Density-matrix bounds for HSeCl as the orbital space grows

The model geometry is Cs, with these bond lengths in Å: Se–Cl 2.18; Se–H 1.47. Angle: H–Se–Cl 95°. H(M) is the Coulomb Hamiltonian of 10 electrons in the 5 highest filled orbitals of restricted Hartree–Fock/def2-SVP and the first M − 5 of their MP2 natural virtual orbitals, with 21 inner orbitals (16 a′, 5 a″) kept full. This finite model is defined by its integrals in double precision, and its lower bounds say nothing about the continuum.

Orbitals (Cs labels; main atomic weights; outer means beyond the valence shells):
1 (a′): σ(Se–H); Se 4p 42%, Cl 3p 29%
2 (a′): σ(Se–Cl); Cl 3p 57%, Se 4p 34%
3 (a″): π(Se–Cl); Cl 3p 80%, Se 4p 20%
4 (a′): in-plane π*(Se–Cl); Cl 3p 70%, Se 4p 16%
5 (a″): π*(Se–Cl); Se 4p 80%, Cl 3p 20%
6 (a′): σ*(Se–Cl); Se 4p 52%, Cl 3p 30%, non-valence 11%
7 (a′): σ*(Se–H); H 1s 35%, Se 4p 33%, non-valence 26%
8 (a″), 9 (a′): outer

E(M) is its lowest singlet eigenvalue, in millihartree (mEh) from the Hartree–Fock determinant Φ, at −2859.4713 hartree. How tight are the lower bounds at M = 6, 7, 8 and 9, and does a bound for one space hold in the next?

Energy bounds are rounded outwards (lower ones down, upper ones up), and the tabulated MP2, CCSD and CCSD(T) energies towards E. The gaps and percentages that follow come from the printed numbers, and are rounded up where marked ≤.

⟨H⟩ is linear in the one- and two-electron density matrices (the moments), so its minimum under conditions that every state obeys is a lower bound, here certified in interval arithmetic. The minimizing moments are called the optimum. With annihilators a, occupations n = a†a and their total N, ⟨B†B⟩ ≥ 0 for any linear combination B of monomials aa (D), a†a† (Q) or a†a (G). For aaa (T1) or a†aa (T2), the three-electron terms cancel in ⟨B†B + BB†⟩ ≥ 0. The moments are spin-invariant, and obey the sum rules ⟨X(N − 10)⟩ = ⟨XS_z⟩ = 0 for X = 1 or a†a.

The MP2 occupations of orbitals 6 to 9 are 0.027, 0.019, 0.014, 0.012. Full CI gives the trial states Ψ, which are numerically exact.
M | determinants | totally symmetric singlet functions | distinct moments | E ≤
6 | C(6,5)² = 36 | 13 | 204 | −14.6649
7 | C(7,5)² = 441 | 106 | 365 | −28.0992
8 | C(8,5)² = 3,136 | 606 | 583 | −40.5078
9 | C(9,5)² = 15,876 | 2,688 | 918 | −55.050

Lower bounds, each with its gap over the correlation energy −E(M) and its seconds:
M | DQ | DQG | DQG+T1 | DQG+T1+T2
6 | −14.6650 (≤ 0.00069%, 0.03) | −14.6650 (≤ 0.00069%, 0.07) | −14.6650 (≤ 0.00069%, 0.1) | −14.6650 (≤ 0.00069%, 0.5)
7 | −45.81 (63%, 0.07) | −29.002 (3.2%, 0.1) | −28.692 (2.1%, 0.3) | −28.1097 (0.037%, 1.9)
8 | −143.3 (254%, 0.2) | −47.30 (17%, 0.3) | −43.58 (7.6%, 0.7) | −40.6173 (0.27%, 6.2)
9 | −327 (494%, 0.5) | −69.10 (26%, 0.8) | −60.45 (9.8%, 1.9) | −55.282 (0.42%, 18)
At M = 6 there are only two holes, for which Q is exact.

At M = 7 (moments are uncertified), the DQG optimum violates T2, for example on orbitals 3 [π(Se–Cl)], 5 [π*(Se–Cl)] and 7 [σ*(Se–H)]. Take B₁ = a†₇↑a₅↑a₃↑ and B₂ = a†₅↓a₇↓a₅↑ (braces are anticommutators).
rounded mean of | Ψ | DQG
{B₁†, B₁} = n₃↑n₅↑(1−n₇↑) + (1−n₃↑)(1−n₅↑)n₇↑ = n₇↑ + n₃↑n₅↑ − n₃↑n₇↑ − n₅↑n₇↑ | 0.98745 | 0.98764
{B₂†, B₂} = n₅↑(1−n₅↓)n₇↓ + (1−n₅↑)n₅↓(1−n₇↓) | 0.00028 | 0.00011
{B₁†, B₂} = −[n₅↑ + (1−n₅↑)]a†₃↑a†₅↓a₇↓a₇↑ = −a†₃↑a†₅↓a₇↓a₇↑ | 0.01568 | 0.01593
In the last column the cross term's size exceeds the Cauchy–Schwarz limit √(0.98764×0.00011) = 0.01042. For B = B₁ − 42B₂, ⟨B†B + BB†⟩ = 0.98764 + 1764×0.00011 − 84×0.01593 = −0.15644, against 0.16425 in Ψ. Alone, this 2×2 block gives E ≥ −28.991, closing 1.2% of the gap.

At M = 8, the DQG optimum violates T1, for example on orbitals 1 [σ(Se–H)], 4 [in-plane π*(Se–Cl)], 5 [π*(Se–Cl)] and 7 [σ*(Se–H)]. Take B₁ = a₇↑a₅↑a₄↓ and B₂ = a₇↑a₅↑a₁↓.
rounded mean of | Ψ | DQG
{B₁†, B₁} = n₄↓n₅↑n₇↑ + (1−n₄↓)(1−n₅↑)(1−n₇↑) = 1 − n₄↓ − n₅↑ − n₇↑ + n₄↓n₅↑ + n₄↓n₇↑ + n₅↑n₇↑ | 0.0073 | 0.0044
{B₂†, B₂} = n₁↓n₅↑n₇↑ + (1−n₁↓)(1−n₅↑)(1−n₇↑) | 0.0044 | 0.0016
{B₁†, B₂} = [n₅↑n₇↑ − (1−n₅↑)(1−n₇↑)]a†₄↓a₁↓ = −(1 − n₅↑ − n₇↑)a†₄↓a₁↓ | −0.0037 | −0.0034
In the last column the cross term's size exceeds the Cauchy–Schwarz limit √(0.0044×0.0016) = 0.0027. For B = B₁ + 2B₂, ⟨B†B + BB†⟩ = 0.0044 + 4×0.0016 − 4×0.0034 = −0.0028, against 0.0101 in Ψ. Alone, this 2×2 block gives E ≥ −47.27, closing 0.4% of the gap.

At M = 8, the DQG optimum violates T2, for example on orbitals 2 [σ(Se–Cl)], 5 [π*(Se–Cl)], 7 [σ*(Se–H)] and 8 [outer]. Take B₁ = a†₇↓a₈↑a₂↑ and B₂ = a†₈↓a₈↑a₅↑.
rounded mean of | Ψ | DQG
{B₁†, B₁} = n₂↑(1−n₇↓)n₈↑ + (1−n₂↑)n₇↓(1−n₈↑) = n₇↓ − n₂↑n₇↓ + n₂↑n₈↑ − n₇↓n₈↑ | 0.0042 | 0.0026
{B₂†, B₂} = n₅↑n₈↑(1−n₈↓) + (1−n₅↑)(1−n₈↑)n₈↓ | 0.0010 | 0.0002
{B₁†, B₂} = −[n₈↑ + (1−n₈↑)]a†₂↑a†₈↓a₇↓a₅↑ = −a†₂↑a†₈↓a₇↓a₅↑ | −0.0004 | −0.0015
In the last column the cross term's size exceeds the Cauchy–Schwarz limit √(0.0026×0.0002) = 0.0007. For B = B₁ + 2B₂, ⟨B†B + BB†⟩ = 0.0026 + 4×0.0002 − 4×0.0015 = −0.0026, against 0.0066 in Ψ. Alone, this 2×2 block gives E ≥ −47.27, closing 0.4% of the gap.

At M = 9, the DQG optimum violates T1, for example on orbitals 1 [σ(Se–H)], 4 [in-plane π*(Se–Cl)], 5 [π*(Se–Cl)] and 7 [σ*(Se–H)]. Take B₁ = a₇↑a₅↑a₄↑ and B₂ = a₇↑a₅↑a₁↑.
rounded mean of | Ψ | DQG
{B₁†, B₁} = n₄↑n₅↑n₇↑ + (1−n₄↑)(1−n₅↑)(1−n₇↑) = 1 − n₄↑ − n₅↑ − n₇↑ + n₄↑n₅↑ + n₄↑n₇↑ + n₅↑n₇↑ | 0.0076 | 0.0023
{B₂†, B₂} = n₁↑n₅↑n₇↑ + (1−n₁↑)(1−n₅↑)(1−n₇↑) | 0.0048 | 0.0017
{B₁†, B₂} = [n₅↑n₇↑ − (1−n₅↑)(1−n₇↑)]a†₄↑a₁↑ = −(1 − n₅↑ − n₇↑)a†₄↑a₁↑ | −0.0037 | −0.0035
In the last column the cross term's size exceeds the Cauchy–Schwarz limit √(0.0023×0.0017) = 0.0020. For B = B₁ + B₂, ⟨B†B + BB†⟩ = 0.0023 + 0.0017 − 2×0.0035 = −0.0030, against 0.0050 in Ψ. Alone, this 2×2 block gives E ≥ −69.00, closing 0.7% of the gap.

The best bounds enclose the fall in E at each step. The last two columns name the first trial state that lies below the smaller space's lower bound.
step | at least | at most | undercuts DQG | undercuts DQ
6 → 7 | −14.6650 − (−28.0992) = 13.4342 | −14.6649 − (−28.1097) = 13.4448 | M = 7 | M = 7
7 → 8 | −28.1097 − (−40.5078) = 12.3981 | −28.0992 − (−40.6173) = 12.5181 | M = 8 | M = 9
8 → 9 | −40.6173 − (−55.050) = 14.4327 | −40.5078 − (−55.282) = 14.7742 | M = 9 | none here
So a bound does not carry over: the best one for M = 6, 7 or 8 is provably false in the next space.

Floating-point approximations, and the side of E(M) on which the bounds put them:
M | MP2 | CCSD | CCSD(T)
6 | −9.4 above | −14.6649 undecided | −14.6649 undecided
7 | −18.6 above | −27.972 above | −28.057 above
8 | −30.2 above | −40.21 above | −40.438 above
9 | −43.9 above | −54.65 above | −54.953 above
With all 29 virtual orbitals, MP2 gives −174.0.